Closed-walk bounds for the Γ-matrix Kitaev model on a bond-depleted ruby lattice, K = (2, 1)

Spins 3/2, each with five anticommuting Hermitian matrices Γ that square to 1, sit on an infinite ruby lattice with 1/4 of its bonds removed. Its 2D cell has six sites (A1 to A3, B1 to B3), and B1(1,−1) is B1 shifted by (1,−1) cells. Each cell's nine bonds form two symmetry classes:
class 1, K₁ = 2: A1–A2, A1–A3, A2–A3 (making triangles)
class 2, K₂ = 1: A1–B1, A1–B2, A2–B1(1,−1), A2–B3, A3–B2(1,0), A3–B3(0,1) (making hexagons)
A site uses a different Γ for each of its bonds in H = Σ K ΓᵢΓⱼ. Bound the ground-state energy per site, e, without assuming a flux sector.

Bounds are rounded outwards (lower ones down, upper ones up). Gaps come from the printed bounds.

Kitaev's mapping turns H into free Majorana fermions with conserved bond signs uᵢⱼ = −uⱼᵢ = ±1. For the best signs, e = −⟨|ε|⟩/2, averaged over the eigenvalues ε of Mᵢⱼ = iKuᵢⱼ. Row sums show |ε| ≤ 6. The moments μₙ = ⟨εⁿ⟩ count closed walks, and odd loops cancel against their reverses. Let w₁, w₂ be the mean product of iu around these loops, from −1 (π flux) to 1:
w₁: A1–B1–A2(−1,1)–B3(−1,1)–A3(−1,0)–B2, one hexagon a cell
w₂: A1–A2–A3–B3(0,1)–A2(0,1)–A1(0,1)–B2(0,1)–A3(−1,1)–A2(−1,1)–B1, three decagons a cell
With ΣK² = 10 at A1 and 2 at B1,
  μ₂ = 6
  μ₄ = 86
  μ₆ = 1364 + 2w₁
  μ₈ = 22086 + 80w₁
  μ₁₀ = 360956 + 2490w₁ + 160w₂

Cauchy–Schwarz gives e ≥ −√μ₂/2 ≥ −1.2248. An even polynomial that touches t = |ε| from above at 1 and 4 uses more:
  464 + 573t² − 38t⁴ + t⁶ − 1000t = (t − 1)²(t − 4)²(29 + 10t + t²) ≥ 0.
Averaging gives 1000⟨|ε|⟩ ≤ 1998 + 2w₁, which is at most 2000, at w₁ = 1. So e ≥ −1.

For a trial sector, take u = 1 along each bond as listed, but −1 on A2–A3, repeated in every cell. Then w₁ = 1 and w₂ = 1, and this sector has μ₄ = 86 and μ₆ = 1366. Hölder's inequality gives e ≤ −√(μ₂³/μ₄)/2 ≤ −0.7924, and polynomials under |ε| of degree 8, 12, 16, 20 and 60 give −0.8869, −0.9186, −0.9280, −0.9361 and −0.9573. An uncertified band sum is −0.9579.

Any even polynomial above |ε| on [0, 6] bounds e from below once every loop is given its worst flux. A linear program picks one of each degree, and Sturm's theorem checks it. An entry keeps the bound of an earlier polynomial, of the same or a lower degree, where that is higher. The last two columns describe the uncertified optimum, and like the gap they use the loop relations.
degree | loop types | e ≥ | with loop relations | relative gap to −0.9573 | touches at t | w₁, w₂
2 | 0 | −1.2248 | −1.2248 | 28% | 2.4 | –
4 | 0 | −1.1440 | −1.1440 | 20% | 2.1, 6.0 | –
6 | 1 | −1.0000 | −1.0000 | 4.5% | 1.0, 4.0 | 1
8 | 1 | −0.9958 | −0.9958 | 4.0% | 1.0, 4.0, 6.0 | 1
10 | 2 | −0.9858 | −0.9858 | 3.0% | 0.9, 3.1, 4.1 | 1, 1
12 | 5 | −0.9835 | −0.9833 | 2.7% | 0.8, 2.8, 4.1, 6.0 | 1, 1
14 | 9 | −0.9686 | −0.9673 | 1.0% | 0.6, 1.6, 3.9, 4.3 | 1, 1
16 | 15 | −0.9683 | −0.9664 | 0.95% | 0.5, 1.6, 3.9, 4.2, 6.0 | 1, 1
18 | 40 | −0.9675 | −0.9643 | 0.73% | 0.5, 1.5, 3.4, 3.9, 4.3 | 1, 1
20 | 115 | −0.9672 | −0.9639 | 0.69% | 0.5, 1.5, 3.1, 3.9, 4.3 | 1, 1
The 3969 loop relations at degree 20 are among the linear inequalities that follow when two loops' signs fix that of a third.

The best lower bound is the table's entry for degree 20 with loop relations, from a separate polynomial that isn't printed. So −0.9639 ≤ e ≤ −0.9573. The 0.0066 between the bounds is too wide for this energy argument to fix the sign of w₁ or w₂.